Lower bounds from smaller clusters, for charges (+3, −1, −1, −1) of masses (∞, 5, 5, 1)

Four point charges move in continuous three-dimensional space, with H = Σ pᵢ²/2mᵢ + Σᵢ<ⱼ qᵢqⱼ/rᵢⱼ and ħ = 1. Particles 1 to 4 have charges +3, −1, −1, −1 and masses ∞, 5, 5, 1. E is the bottom of the spectrum, with identical particles symmetric in space. Labels such as 12 name groups of particles. Bound E by splitting H.

Bounds are rounded outwards (lower ones down, upper ones up). Gaps, and percentages of them, come from the printed numbers.

If H is split into pieces, E is at least the sum of their ground energies. An attraction −g/r with kinetic energy νk²/2, where the momentum k is conjugate to the separation, has the ground energy −g²/(2ν). An isolated pair has ν = 1/mᵢ + 1/mⱼ:
attracting pairs | g | ν | energy alone
12, 13 | 3 | 0.2 | −22.5
14 | 3 | 1 | −4.5

Drop the repulsions (23, 24, 34) and divide each particle's kinetic energy equally among its attractions. Rounded down, the pairs get ν₁₂ = ν₁₃ = 0.2; ν₁₄ = 1, so E ≥ −½[2 × 9/0.2 + 9/1] = −49.50. Letting each k mix in the other particles' momenta was found to gain under 2%.

A triple can also keep part of a repulsion. Each takes a positive part of the kinetic form, which fixes its three ν (rounded here, with their shares of the isolated values; the rest of each is spent in triples that lack that pair). Its energy is at least inf (hφ)/φ for its Hamiltonian h and any φ > 0 (Barta). Here log φ is a polynomial of 255 terms in compactified distances, and Bernstein expansions verify the infimum. With optimized shares:
123: potential −2.7/r₁₂ − 2.7/r₁₃ + 1/r₂₃, with ν₁₂ = 0.1779 (89%), ν₁₃ = 0.1779 (89%), ν₂₃ = 0.3522 (88%). Its pair 12 alone would have −20.49, and the triple is above −32.396.
124 (and likewise 134): potential −0.3/r₁₂ − 1.5/r₁₄ + 1/r₂₄, with ν₁₂ = 0.02204 (11%), ν₁₄ = 0.49961 (50%), ν₂₄ = 0.50398 (42%). Its pair 14 alone would have −2.252, and the triple is above −2.343.
So E ≥ −32.396 − 2 × 2.343 ≥ −37.09.

From above, 200 correlated Gaussians give E ≤ −36.92, in ball arithmetic. Relative to that energy:
pieces | E ≥ | gap | seconds
pairs, equal shares | −49.50 | 34% | –
triples | −37.09 | 0.46% | 47
Thus −37.09 ≤ E ≤ −36.92, from the row for triples. Triples close 99% of the gap that pairs leave.

The rest is uncertified. The triples' own trial energies add up to −36.96, so up to about 76% of their gap comes from bounding them, and the rest from the splitting. With the repulsions dropped, the best triples would give about −49.5. In the Gaussian state the repulsion is 7.83 (23) and 2.12 (24, 34), or 79% of the pairs' gap of 12.58. Each triple's mean in that state exceeds its bound. The last column is the loss, relative to |E|, of the best splitting without that triple and its copies.
triple | mean | excess, over all copies | loss without it
123 | −32.340 | 0.056 | 23%
124 (×2) | −2.295 | 0.096 | 11%

The relaxations' optimal ⟨1/r⟩, beside the Gaussian state's:
pairs | coupling | triples' optimum | Gaussians
12, 13 | −3 | 13 | 13.4
14 | −3 | 1.1 | 1.08
23 | +1 | 7.8 | 7.83
24, 34 | +1 | 1.1 | 1.06